# Second-order perturbation theory made rigorous with dressed annihilators: one C–C π bond and one C–C σ bond of the molecule CC(Cl)=C=O

The molecule C₃H₃ClO (SMILES CC(Cl)=C=O, with its heavy atoms numbered from the left). Bond lengths in Å: C1–C2 1.50; C2–C4 1.30. We keep 4 electrons in 4 localized RHF/6-31G orbitals, and freeze the other 42. Filled in the mean field: 1 = σ(C1–C2), 2 = π(C2–C4). Empty: 3 = π*(C2–C4), 4 = σ*(C1–C2).

H = Σ h_pq E_pq + ½ Σ (pq|rs) (E_pq E_rs − δ_qr E_ps), where E_pq = a†_p↑ a_q↑ + a†_p↓ a_q↓. It is defined by these rounded integrals, in units of 10 millihartree, with h_pq = h_qp and (pq|rs) = (qp|rs) = (rs|pq). Any others are zero.
h11 = −229, h22 = −176, h33 = −124, h44 = −128, h14 = 18, h23 = −22
(11|11) = 69, (11|22) = 41, (11|33) = 37, (11|44) = 63, (22|22) = 49, (22|33) = 46, (22|44) = 39, (33|33) = 49, (33|44) = 35, (44|44) = 63
(12|12) = 3, (13|13) = 2, (14|14) = 15, (23|23) = 13, (24|24) = 2, (34|34) = 2
(11|14) = −2, (11|23) = 11, (22|14) = −9, (22|23) = 3, (33|14) = −8, (33|23) = −3, (44|23) = 10
(12|13) = 2, (12|24) = −2, (12|34) = −2, (13|24) = −2, (13|34) = −2, (14|23) = −4, (24|34) = 2

Proved bounds are rounded outwards, and the gaps between them come from the printed numbers. Means, estimates and other approximate numbers below are rounded one at a time, so a list of them can miss its exact total in the last digit, and one that shows as zero may just be small.

The aim is to bound the lowest energy E of 4 electrons from below. The plan, which follows Hastings, is to square operators that annihilate the ground state to first order in the repulsion. Write E12 for E_pq with p = 1 and q = 2, n1 = E11, T12 = E12 + E21, a1 = a_1↑ and |A|² = A†A.

## Normal order about the mean field

The mean-field determinant Φ = |2200⟩ has the energy −534, which is worked out below. Let i and j run over its filled orbitals and a and b over its empty ones, and count holes and excited electrons by x1 = 2 − n1, x2 = 2 − n2, x3 = n3 and x4 = n4. Then
H = −534 + F + V + V† + W,
where V = ½ Σ (ia|jb) E_ai E_bj excites two electrons:
V = E31² − 2 E31E42 + 7.5 E41² − 4 E41E32 + 6.5 E32² + E42²
W is the rest of the repulsion, written with operators X_pq (p ≤ q) that give zero on Φ: the de-excitations E_ia, the T_ij and T_ab, and δn_p, which is n_p less its value in Φ. It is Σ (pq|rs) X_pq† X_rs, with a factor ½ on each term in which neither X is a de-excitation. That leaves a one-electron operator F. It is the Fock operator, measured from Φ,
81 x1 + 48 x2 + 27 x3 + 59 x4 + T23
less the self-repulsion that W gives to a single hole or excited electron, which is ½ Σ_k (ik|kj) or ½ Σ_c (ac|cb), summed over the orbitals on its own side:
F = 45 x1 + 22 x2 + 1.5 x3 + 26.5 x4 + T23

## A trial state

H is small enough to diagonalize numerically, so we use the ground state and its energy to choose a short trial state, allowing up to seven configurations and 26 determinants in all. For an upper bound, mix these configurations, where |2↑↓0⟩ means a†_1↑ a†_1↓ a†_2↑ a†_3↓ acting on the vacuum, and so on:
φ1 = |2200⟩
φ2 = |2020⟩
φ3 = |0202⟩
φ4 = |↑↓↑↓⟩ − |↑↓↓↑⟩ − |↓↑↑↓⟩ + |↓↑↓↑⟩
φ5 = |2↑↓0⟩ − |2↓↑0⟩
φ6 = |0022⟩
The determinant |2200⟩ has the energy −2·229 − 2·176 + 69 + 49 + 4·41 − 2·3 = −534. By the Slater–Condon rules, the lower triangle of ⟨φi|H + 534|φj⟩ is
φ1: 0
φ2: 13, 90
φ3: 15, 0, 190
φ4: 12, 0, 0, 508
φ5: 2, −10, 0, −2, 110
φ6: 0, 15, 13, 12, 0, 278
Take ψ = 100 φ1 − 14 φ2 − 8 φ3 − 2 φ4 − 3 φ5 + φ6. Then ⟨ψ|H + 534|ψ⟩ = −34840 and ⟨ψ|ψ⟩ = 10295, so E ≤ −534 − 34840/10295 ≤ −537.38.

For comparison, second-order perturbation theory lowers the energy by Σ (ia|jb)(2 (ia|jb) − (ib|ja))/(ε_a + ε_b − ε_i − ε_j). With the diagonal of the Fock matrix as ε, and one term for each set of orbitals, that is 4/216 + 48/215 + 225/280 + 169/150 + 4/214 ≈ 2.19. It is an estimate, and not a bound in either direction.

## Dropping the rest of the repulsion

W gives zero on Φ, so dropping it costs nothing at first order. But it has to be nonnegative, and the factor ½, or the rounding of the integrals, can spoil that. Here |E13|² has the coefficient 2, T34² has 1 and each of their cross terms −2, whose square is more than the product. Add a little of some |X|², and pay for that out of F, using |E_ia|² ≤ x_i + x_a, δn_p² ≤ 2 x_p, and T_pq² ≤ 2 x_p + 2 x_q for two filled or two empty orbitals. Where W has some to spare, it can give to F instead, because an integer q has q² ≥ ±q. We tune these amounts numerically for the best bound, together with the weights of the squares in the next section.

Since the δn add up to zero, δn4 can be eliminated, and an exact Cholesky factorization of the coefficients then shows that
W + 2.9 δn3² + 0.4 T12² + 1.7|E13|² + 2|E14|² + 1.7|E24|² + 0.9 T34² − 0.8 δn1² − 2.8 δn2² − 1.2 δn4² ≥ 0.
The terms after W are at most 3.7 x1 − 0.3 x2 + 9.3 x3 + 4.3 x4, which comes out of F.

## Dressing the annihilators

To first order the ground state is (1 − ½ Σ t_iajb E_ai E_bj) Φ, for some amplitudes t. To that order it is annihilated by a_a + θ_a and by a_i† + θ_i, where
θ_a = Σ t_iajb a_i E_bj (summed over i, j, b) and θ_i = −Σ t_iajb a_a† E_bj (summed over a, j, b).
Square each of these with a weight w_p, and add its partner w_p |θ_p†|², and the same for spin down. The squares contain w_p x_p, which comes out of F. Their cross terms add up to exactly V + V† if
t_iajb = (ia|jb)/(w_i + w_a + w_j + w_b).
What remains is the anticommutator w_p (θ†θ + θθ†), in which the partner has cancelled the terms with six fermion operators. To bound it, expand θ = Σ c_m m, where each m is a different product of three operators that create holes or excited electrons. Each m†m + mm† is at most 1. If m and m′ have no factor in common, m† anticommutes with m′. If they share one or two factors, their cross terms are at most ½ |c c′| or |c c′| times the number of holes and excited electrons in the spin orbitals that they don't share.

The constants add up to the second-order formula with w_a in place of ε_a and −w_i in place of ε_i, so the weights should be as large as F allows. Its coefficients of x, after paying for W, are (41.3, 22.3, −7.8, 22.2). There are as many holes as excited electrons, so a chemical potential can move any amount from one side to the other. Only the sums w_i + w_a matter, and the tightest limit is about w2 + w3 ≤ 14.5. It can be worth exceeding a limit, but then the leftover one-electron operator goes negative, and that is paid for below. To avoid that, some must also be kept back for the cross terms, and a term b T_pq between two filled or two empty orbitals needs the amounts kept back from them to have a product of about b² or more. We alternate between tuning and adjusting what is kept back for the cross terms, and stop after three adjustments. Tuning the weights numerically, together with the changes to W, gives
w1 = 26, w2 = 5.6, w3 = 5.6, w4 = 34
The second-order formula then gives 4/63.2 + 48/71.2 + 225/120 + 169/22.4 + 4/79.2 ≈ 10.21.
With Σ for the sum over the two spins, and rounding up,
θ1 = −(2/63.2) a3†E31 + (2/71.2) a3†E42 − (15/120) a4†E41 + (4/71.2) a4†E32
26 Σ (θ1†θ1 + θ1θ1†) ≤ 1.12 + 0.23 x1 + 0.3 x2 + 0.42 x3 + 0.4 x4
θ2 = (4/71.2) a3†E41 − (13/22.4) a3†E32 + (2/71.2) a4†E31 − (2/79.2) a4†E42
5.6 Σ (θ2†θ2 + θ2θ2†) ≤ 3.84 + 0.21 x1 + 0.2 x2 + 0.29 x3 + 0.3 x4
θ3 = (2/63.2) a1E31 − (2/71.2) a1E42 − (4/71.2) a2E41 + (13/22.4) a2E32
5.6 Σ (θ3†θ3 + θ3θ3†) ≤ 3.84 + 0.32 x1 + 0.31 x2 + 0.2 x3 + 0.21 x4
θ4 = (15/120) a1E41 − (4/71.2) a1E32 − (2/71.2) a2E31 + (2/79.2) a2E42
34 Σ (θ4†θ4 + θ4θ4†) ≤ 1.43 + 0.48 x1 + 0.51 x2 + 0.37 x3 + 0.29 x4

Subtracting all this leaves the one-electron operator
14.06 x1 + 15.38 x2 − 14.68 x3 − 13 x4 + T23
It is zero in Φ. Filling the lowest eigenvectors of its matrix, with their eigenvalues bounded in exact arithmetic, shows that it is never below −1.42. Hence
E ≥ −534 − 1.12 − 3.84 − 3.84 − 1.43 − 1.42 = −545.65

The lower bound is at most 8.27 below the upper bound. Evaluating each nonnegative part in ψ shows where that slack lies.

| part | slack |
| --- | --- |
| the squares of the dressed operators | 4.93 |
| their partners | 0.17 |
| the bounds on the anticommutators | 0.19 |
| the dropped W, and the bounds on the terms added to it | 1.61 |
| the leftover one-electron operator | 1.36 |
| rounding of the total and of the rows above | 0.01 |

We also tried keeping parts of |E14|² and |E23|² back from W and dressing them too, but tuning showed that little or nothing is worth keeping, so we stay with the simpler proof. For such a try we roughly estimate each de-excitation's gain, and take up to four, in the order of their orbitals, from those whose estimates are over 8% of the largest.

## Result

So −545.65 ≤ E ≤ −537.38 is proved for this Hamiltonian. The window is 8.27 wide (about 83 millihartree), against the 3.38 by which the upper bound lies below the mean-field determinant. Diagonalizing in floating point gives E ≈ −537.43, which isn't part of the proof.

# The same method for one C–C σ bond and one C–H σ bond of formyl cyanide

Formyl cyanide (C₂HNO, SMILES O=CC#N, with its heavy atoms numbered from the left). Bond lengths in Å: C2–C3 1.45; C2–H 1.11. We keep 4 electrons in 4 localized RHF/cc-pVDZ orbitals, and freeze the other 24. Filled in the mean field: 1 = σ(C2–C3), 2 = σ(C2–H). Empty: 3 = σ*(C2–H), 4 = σ*(C2–C3).

H = Σ h_pq E_pq + ½ Σ (pq|rs) (E_pq E_rs − δ_qr E_ps), where E_pq = a†_p↑ a_q↑ + a†_p↓ a_q↓. It is defined by these rounded integrals, in units of 10 millihartree, with h_pq = h_qp and (pq|rs) = (qp|rs) = (rs|pq). Any others are zero.
h11 = −246, h22 = −229, h33 = −137, h44 = −138, h12 = −16, h13 = −4, h14 = −15, h23 = −20, h24 = −6, h34 = −7
(11|11) = 74, (11|22) = 41, (11|33) = 40, (11|44) = 67, (22|22) = 71, (22|33) = 64, (22|44) = 44, (33|33) = 63, (33|44) = 44, (44|44) = 67
(12|12) = 1, (13|13) = 2, (14|14) = 15, (23|23) = 15, (24|24) = 2, (34|34) = 3
(11|12) = 2, (11|13) = −1, (11|14) = −2, (11|23) = 9, (11|24) = 4, (11|34) = 1, (22|12) = 2, (22|13) = 3, (22|14) = 9, (22|23) = 2, (22|34) = 1, (33|12) = 1, (33|13) = 3, (33|14) = 9, (44|12) = 1, (44|13) = −1, (44|14) = 2, (44|23) = 11, (44|24) = 3
(12|13) = 1, (12|14) = 1, (12|23) = 1, (12|24) = 1, (12|34) = 1, (13|14) = 1, (13|23) = −1, (13|24) = 1, (13|34) = 2, (14|23) = 4, (14|24) = −1, (14|34) = −1, (23|24) = 1, (23|34) = −1, (24|34) = 2

The aim is to bound the lowest energy E of 4 electrons from below.

## Normal order about the mean field

The mean-field determinant Φ = |2200⟩ has the energy −643, which is worked out below. Let i and j run over its filled orbitals and a and b over its empty ones, and count holes and excited electrons by x1 = 2 − n1, x2 = 2 − n2, x3 = n3 and x4 = n4. Then
H = −643 + F + V + V† + W,
where V = ½ Σ (ia|jb) E_ai E_bj excites two electrons:
V = E31² + E31E41 − E31E32 + E31E42 + 7.5 E41² + 4 E41E32 − E41E42 + 7.5 E32² + E32E42 + E42²
W is the rest of the repulsion, written with operators X_pq (p ≤ q) that give zero on Φ: the de-excitations E_ia, the T_ij and T_ab, and δn_p, which is n_p less its value in Φ. That leaves a one-electron operator F. It is the Fock operator, measured from Φ,
91 x1 + 77 x2 + 54 x3 + 67 x4 − 12 T12 − T23 + T24 − 5 T34
less the self-repulsion that W gives to a single hole or excited electron, which is ½ Σ_k (ik|kj) or ½ Σ_c (ac|cb), summed over the orbitals on its own side:
F = 53.5 x1 + 41 x2 + 21 x3 + 32 x4 − 10 T12 − T23 + T24 − 5 T34

## A trial state

H is small enough to diagonalize numerically, so we use the ground state and its energy to choose a short trial state, allowing up to seven configurations and 26 determinants in all. For an upper bound, mix these configurations, where |↑↓20⟩ means a†_1↑ a†_2↓ a†_3↑ a†_3↓ acting on the vacuum, and so on:
φ1 = |2200⟩
φ2 = |2020⟩
φ3 = |0202⟩
φ4 = |↑↑↓↓⟩ − 2|↑↓↑↓⟩ + |↑↓↓↑⟩ + |↓↑↑↓⟩ − 2|↓↑↓↑⟩ + |↓↓↑↑⟩
φ5 = |↑↓20⟩ − |↓↑20⟩
φ6 = |2↑0↓⟩ − |2↓0↑⟩
φ7 = |↑↓02⟩ − |↓↑02⟩
The determinant |2200⟩ has the energy −2·246 − 2·229 + 74 + 71 + 4·41 − 2·1 = −643. By the Slater–Condon rules, the lower triangle of ⟨φi|H + 643|φj⟩ is
φ1: 0
φ2: 15, 170
φ3: 15, 0, 219
φ4: 24, 18, 18, 2472
φ5: 2, −22, 0, 36, 380
φ6: 2, −2, −2, −12, −4, 208
φ7: 2, 0, −22, 36, 6, 16, 412
Take ψ = 200 φ1 − 17 φ2 − 14 φ3 − 2 φ4 − 2 φ5 − 2 φ6 − φ7. Then ⟨ψ|H + 643|ψ⟩ = −104230 and ⟨ψ|ψ⟩ = 40551, so E ≤ −643 − 104230/40551 ≤ −645.57.

For comparison, second-order perturbation theory lowers the energy by Σ (ia|jb)(2 (ia|jb) − (ib|ja))/(ε_a + ε_b − ε_i − ε_j). With the diagonal of the Fock matrix as ε, and one term for each set of orbitals, that is 4/290 + 2/303 + 2/276 + 52/289 + 225/316 + 2/302 + 225/262 + 2/275 + 4/288 ≈ 1.81.

## Dropping the rest of the repulsion

W gives zero on Φ, so dropping it costs nothing at first order. But it has to be nonnegative, and the factor ½, or the rounding of the integrals, can spoil that. Here |E13|² has the coefficient 2, T34² has 1.5 and each of their cross terms 2, whose square is more than the product. Add a little of some |X|², and pay for that out of F, using |E_ia|² ≤ x_i + x_a, δn_p² ≤ 2 x_p, and T_pq² ≤ 2 x_p + 2 x_q for two filled or two empty orbitals. Where W has some to spare, it can give to F instead, because an integer q has q² ≥ ±q.

Since the δn add up to zero, δn4 can be eliminated, and an exact Cholesky factorization of the coefficients then shows that
W + 0.6 δn3² + 0.7 δn4² + 0.5 T12² + 1.9|E13|² + 1.1|E24|² + 1.3 T34² − 2 δn1² − 0.5 δn2² ≥ 0.
The terms after W are at most 0.9 x1 + 1.6 x2 + 5.7 x3 + 5.1 x4, which comes out of F.

## Dressing the annihilators

The constants add up to the second-order formula with w_a in place of ε_a and −w_i in place of ε_i, so the weights should be as large as F allows. Its coefficients of x, after paying for W, are (52.6, 39.4, 15.3, 26.9). Only the sums w_i + w_a matter, and the tightest limit is about w2 + w3 ≤ 54.7. It can be worth exceeding a limit, but then the leftover one-electron operator goes negative, and that is paid for below. Tuning the weights numerically, together with the changes to W, gives
w1 = 27, w2 = 19, w3 = 19, w4 = 31
The second-order formula then gives 4/92 + 2/104 + 2/84 + 52/96 + 225/116 + 2/108 + 225/76 + 2/88 + 4/100 ≈ 5.61.
With Σ for the sum over the two spins, and rounding up,
θ1 = −(2/92) a3†E31 − (1/104) a3†E41 + (1/84) a3†E32 − (1/96) a3†E42 − (1/104) a4†E31 − (15/116) a4†E41 − (4/96) a4†E32 + (1/108) a4†E42
27 Σ (θ1†θ1 + θ1θ1†) ≤ 1.11 + 0.24 x1 + 0.3 x2 + 0.43 x3 + 0.41 x4
θ2 = (1/84) a3†E31 − (4/96) a3†E41 − (15/76) a3†E32 − (1/88) a3†E42 − (1/96) a4†E31 + (1/108) a4†E41 − (1/88) a4†E32 − (2/100) a4†E42
19 Σ (θ2†θ2 + θ2θ2†) ≤ 1.63 + 0.29 x1 + 0.25 x2 + 0.4 x3 + 0.42 x4
θ3 = (2/92) a1E31 + (1/104) a1E41 − (1/84) a1E32 + (1/96) a1E42 − (1/84) a2E31 + (4/96) a2E41 + (15/76) a2E32 + (1/88) a2E42
19 Σ (θ3†θ3 + θ3θ3†) ≤ 1.63 + 0.44 x1 + 0.42 x2 + 0.25 x3 + 0.29 x4
θ4 = (1/104) a1E31 + (15/116) a1E41 + (4/96) a1E32 − (1/108) a1E42 + (1/96) a2E31 − (1/108) a2E41 + (1/88) a2E32 + (2/100) a2E42
31 Σ (θ4†θ4 + θ4θ4†) ≤ 1.27 + 0.45 x1 + 0.48 x2 + 0.34 x3 + 0.27 x4

Subtracting all this leaves the one-electron operator
24.18 x1 + 18.95 x2 − 5.12 x3 − 5.49 x4 − 10 T12 − T23 + T24 − 5 T34
It is zero in Φ. Filling the lowest eigenvectors of its matrix, with their eigenvalues bounded in exact arithmetic, shows that it is never below −0.28. Hence
E ≥ −643 − 1.11 − 1.63 − 1.63 − 1.27 − 0.28 = −648.92

The lower bound is at most 3.35 below the upper bound.

| part | slack |
| --- | --- |
| the squares of the dressed operators | 1.70 |
| their partners | 0.04 |
| the bounds on the anticommutators | 0.11 |
| the dropped W, and the bounds on the terms added to it | 0.88 |
| the leftover one-electron operator | 0.63 |
| rounding of the total and of the rows above | −0.01 |

We also tried keeping parts of |E14|² and |E23|² back from W and dressing them too, but that raised the bound by only about 0.2, so we stay with the simpler proof.

## Result

So −648.92 ≤ E ≤ −645.57 is proved for this Hamiltonian. The window is 3.35 wide (about 34 millihartree), against the 2.57 by which the upper bound lies below the mean-field determinant. Diagonalizing in floating point gives E ≈ −645.67, which isn't part of the proof.

# The same method for one C–C σ bond and one C–H σ bond of formyl cyanide with its C2–H bond stretched to 1.45 Å

Formyl cyanide (C₂HNO, SMILES O=CC#N, with its heavy atoms numbered from the left), with its C2–H bond stretched from 1.11 to 1.45 Å. We keep 4 electrons in 4 localized RHF/cc-pVDZ orbitals, and freeze the other 24. Filled in the mean field: 1 = σ(C2–C3), 2 = σ(C2–H). Empty: 3 = σ*(C2–H), 4 = σ*(C2–C3).

H = Σ h_pq E_pq + ½ Σ (pq|rs) (E_pq E_rs − δ_qr E_ps), where E_pq = a†_p↑ a_q↑ + a†_p↓ a_q↓. It is defined by these rounded integrals, in units of 10 millihartree, with h_pq = h_qp and (pq|rs) = (qp|rs) = (rs|pq). Any others are zero.
h11 = −242, h22 = −200, h33 = −143, h44 = −131, h12 = −15, h13 = −2, h14 = −12, h23 = −22, h24 = −6, h34 = −8
(11|11) = 74, (11|22) = 38, (11|33) = 38, (11|44) = 67, (22|22) = 60, (22|33) = 56, (22|44) = 40, (33|33) = 57, (33|44) = 41, (44|44) = 67
(12|12) = 1, (13|13) = 2, (14|14) = 15, (23|23) = 16, (24|24) = 2, (34|34) = 2
(11|12) = 1, (11|13) = −3, (11|14) = −1, (11|23) = 10, (11|24) = 4, (11|34) = 2, (22|12) = 2, (22|13) = 3, (22|14) = 7, (22|23) = 2, (22|34) = 1, (33|12) = 1, (33|13) = 3, (33|14) = 8, (33|23) = 1, (33|24) = −1, (44|12) = 1, (44|13) = −2, (44|14) = 2, (44|23) = 12, (44|24) = 3, (44|34) = 1
(12|13) = 1, (12|14) = 2, (12|23) = 2, (12|24) = 1, (12|34) = 1, (13|14) = 2, (13|23) = −1, (13|24) = 1, (13|34) = 1, (14|23) = 4, (14|24) = −1, (14|34) = −2, (23|24) = 1, (23|34) = −1, (24|34) = 2

The aim is to bound the lowest energy E of 4 electrons from below.

## Normal order about the mean field

The mean-field determinant Φ = |2200⟩ has the energy −600, which is worked out below. Let i and j run over its filled orbitals and a and b over its empty ones, and count holes and excited electrons by x1 = 2 − n1, x2 = 2 − n2, x3 = n3 and x4 = n4. Then
H = −600 + F + V + V† + W,
where V = ½ Σ (ia|jb) E_ai E_bj excites two electrons:
V = E31² + 2 E31E41 − E31E32 + E31E42 + 7.5 E41² + 4 E41E32 − E41E42 + 8 E32² + E32E42 + E42²
W is the rest of the repulsion, written with operators X_pq (p ≤ q) that give zero on Φ: the de-excitations E_ia, the T_ij and T_ab, and δn_p, which is n_p less its value in Φ. That leaves a one-electron operator F. It is the Fock operator, measured from Φ,
93 x1 + 65 x2 + 27 x3 + 66 x4 − 12 T12 − T13 − T23 − 5 T34
less the self-repulsion that W gives to a single hole or excited electron, which is ½ Σ_k (ik|kj) or ½ Σ_c (ac|cb), summed over the orbitals on its own side:
F = 55.5 x1 + 34.5 x2 − 2.5 x3 + 31.5 x4 − 10.5 T12 − T13 − T23 − 5.5 T34

## A trial state

H is small enough to diagonalize numerically, so we use the ground state and its energy to choose a short trial state, allowing up to seven configurations and 26 determinants in all. For an upper bound, mix these configurations, where |↑↓20⟩ means a†_1↑ a†_2↓ a†_3↑ a†_3↓ acting on the vacuum, and so on:
φ1 = |2200⟩
φ2 = |2020⟩
φ3 = |0202⟩
φ4 = |↑↑↓↓⟩ − 2|↑↓↑↓⟩ + |↑↓↓↑⟩ + |↓↑↑↓⟩ − 2|↓↑↓↑⟩ + |↓↓↑↑⟩
φ5 = |↑↓20⟩ − |↓↑20⟩
φ6 = |02↑↓⟩ − |02↓↑⟩
φ7 = |0022⟩
The determinant |2200⟩ has the energy −2·242 − 2·200 + 74 + 60 + 4·38 − 2·1 = −600. By the Slater–Condon rules, the lower triangle of ⟨φi|H + 600|φj⟩ is
φ1: 0
φ2: 16, 109
φ3: 15, 0, 221
φ4: 24, 18, 18, 2124
φ5: 2, −22, 0, 36, 276
φ6: 4, 0, −12, 60, −4, 406
φ7: 0, 15, 16, 24, −2, −2, 336
Take ψ = 100 φ1 − 15 φ2 − 7 φ3 − φ4 − 2 φ5 − φ6 + φ7. Then ⟨ψ|H + 600|ψ⟩ = −37234 and ⟨ψ|ψ⟩ = 10297, so E ≤ −600 − 37234/10297 ≤ −603.61.

For comparison, second-order perturbation theory lowers the energy by Σ (ia|jb)(2 (ia|jb) − (ib|ja))/(ε_a + ε_b − ε_i − ε_j). With the diagonal of the Fock matrix as ε, and one term for each set of orbitals, that is 4/240 + 8/279 + 2/212 + 52/251 + 225/318 + 2/290 + 256/184 + 2/223 + 4/262 ≈ 2.39.

## Dropping the rest of the repulsion

W gives zero on Φ, so dropping it costs nothing at first order. But it has to be nonnegative, and the factor ½, or the rounding of the integrals, can spoil that. Here |E24|² has the coefficient 2, T34² has 1 and each of their cross terms 2, whose square is more than the product. Add a little of some |X|², and pay for that out of F, using |E_ia|² ≤ x_i + x_a, δn_p² ≤ 2 x_p, and T_pq² ≤ 2 x_p + 2 x_q for two filled or two empty orbitals. Where W has some to spare, it can give to F instead, because an integer q has q² ≥ ±q.

Since the δn add up to zero, δn4 can be eliminated, and an exact Cholesky factorization of the coefficients then shows that
W + 0.1 δn1² + 1.6 δn3² + T12² + 0.9|E13|² + 2.5|E24|² + 0.5 T34² − 3.3 δn2² − 0.8 δn4² ≥ 0.
The terms after W are at most 3.1 x1 + 1.2 x2 + 5.1 x3 + 2.7 x4, which comes out of F.

## Dressing the annihilators

The constants add up to the second-order formula with w_a in place of ε_a and −w_i in place of ε_i, so the weights should be as large as F allows. Its coefficients of x, after paying for W, are (52.4, 33.3, −7.6, 28.8). Only the sums w_i + w_a matter, and the tightest limit is about w2 + w3 ≤ 25.7. It can be worth exceeding a limit, but then the leftover one-electron operator goes negative, and that is paid for below. Tuning the weights numerically, together with the changes to W, gives
w1 = 6.4, w2 = 6.3, w3 = 6.3, w4 = 30
The second-order formula then gives 4/25.4 + 8/49.1 + 2/25.3 + 52/49 + 225/72.8 + 2/72.7 + 256/25.2 + 2/48.9 + 4/72.6 ≈ 14.83.
That is about 4.1 times what the trial state gains, and the largest amplitude is about 0.63. These weights are too small for this construction to do well alone.

## Dressing the de-excitations too

The squares would vanish on the ground state, to first order, if their amplitudes were right. But moving the pair from 2 to 3 has t ≈ 0.63, against 0.15 in ψ, because its denominator is too small. The dropped W contains (ia|ia) |E_ia|², which repels the state in which both electrons have moved from i to a. So keep a part k |E_ia|² back from W, and dress it as well. Between the occupations (2, 0) and (0, 2) of i and a, |E_ia|² + t (E_ai² + E_ia²) + 2t² is at least the square 2 (t, 1)ᵀ(t, 1), and elsewhere it is nonnegative. That adds 2k to the denominator D = 2 w_i + 2 w_a of this one amplitude. If all of K = (ia|ia) could be kept, the gain would be K²/D − K²/(D + 2K).

| i → a | K | D | estimated gain |
| --- | --- | --- | --- |
| 1 → 3 | 2 | 25.4 | 0.02 |
| 1 → 4 | 15 | 72.8 | 0.90 |
| 2 → 3 | 16 | 25.2 | 5.68 |
| 2 → 4 | 2 | 72.6 | 0.00 |

But the more is kept, the more it costs to keep the rest of W nonnegative. In this step we consider only the de-excitations whose estimated gains are over 8% of the largest, and at most the first four of those. Try it for 1 → 4 and 2 → 3. Tuning everything again keeps little or nothing for 1 → 4, so leave that one out and tune once more. That gives k = 5 for 2 → 3.

Since the δn add up to zero, δn4 can be eliminated, and an exact Cholesky factorization of the coefficients then shows that
W − 5|E23|² + 2 δn3² + 1.8 δn4² + T12² + 1.3|E13|² + 2.2|E24|² + 0.6 T34² − 1.2 δn1² − 3.8 δn2² ≥ 0.
Apart from those kept back, the terms after W are at most 2.1 x1 + 0.4 x2 + 6.5 x3 + 7 x4, which comes out of F.

The weights from the same tuning are
w1 = 11, w2 = 5.6, w3 = 5.6, w4 = 29
for which the second-order formula gives 4/33.2 + 8/56.6 + 2/27.8 + 52/51.2 + 225/80 + 2/74.6 + 256/32.4 + 2/45.8 + 4/69.2 ≈ 12.19.
With Σ for the sum over the two spins, and rounding up,
θ1 = −(2/33.2) a3†E31 − (2/56.6) a3†E41 + (1/27.8) a3†E32 − (1/51.2) a3†E42 − (2/56.6) a4†E31 − (15/80) a4†E41 − (4/51.2) a4†E32 + (1/74.6) a4†E42
11 Σ (θ1†θ1 + θ1θ1†) ≤ 1.16 + 0.35 x1 + 0.44 x2 + 0.73 x3 + 0.69 x4
θ2 = (1/27.8) a3†E31 − (4/51.2) a3†E41 − (16/32.4) a3†E32 − (1/45.8) a3†E42 − (1/51.2) a4†E31 + (1/74.6) a4†E41 − (1/45.8) a4†E32 − (2/69.2) a4†E42
5.6 Σ (θ2†θ2 + θ2θ2†) ≤ 2.88 + 0.41 x1 + 0.36 x2 + 0.51 x3 + 0.53 x4
θ3 = (2/33.2) a1E31 + (2/56.6) a1E41 − (1/27.8) a1E32 + (1/51.2) a1E42 − (1/27.8) a2E31 + (4/51.2) a2E41 + (16/32.4) a2E32 + (1/45.8) a2E42
5.6 Σ (θ3†θ3 + θ3θ3†) ≤ 2.94 + 0.75 x1 + 0.73 x2 + 0.36 x3 + 0.41 x4
θ4 = (2/56.6) a1E31 + (15/80) a1E41 + (4/51.2) a1E32 − (1/74.6) a1E42 + (1/51.2) a2E31 − (1/74.6) a2E41 + (1/45.8) a2E32 + (2/69.2) a2E42
29 Σ (θ4†θ4 + θ4θ4†) ≤ 2.79 + 1.18 x1 + 1.28 x2 + 1.05 x3 + 0.79 x4
5 (|E23|² + (16/32.4)(E32² + E23²)) ≥ −2.44

Subtracting all this leaves the one-electron operator
39.71 x1 + 25.69 x2 − 17.25 x3 − 6.92 x4 − 10.5 T12 − T13 − T23 − 5.5 T34
It is zero in Φ. Filling the lowest eigenvectors of its matrix, with their eigenvalues bounded in exact arithmetic, shows that it is never below −0.54. Hence
E ≥ −600 − 1.16 − 2.88 − 2.94 − 2.79 − 2.44 − 0.54 = −612.75

The lower bound is at most 9.14 below the upper bound.

| part | slack |
| --- | --- |
| the squares of the dressed operators | 4.60 |
| their partners | 0.15 |
| the bounds on the anticommutators | 0.36 |
| the dressed E23 | 1.23 |
| the dropped W, and the bounds on the terms added to it | 1.60 |
| the leftover one-electron operator | 1.20 |

## Result

So −612.75 ≤ E ≤ −603.61 is proved for this Hamiltonian. The window is 9.14 wide (about 91 millihartree), against the 3.61 by which the upper bound lies below the mean-field determinant. Diagonalizing in floating point gives E ≈ −603.75, which isn't part of the proof.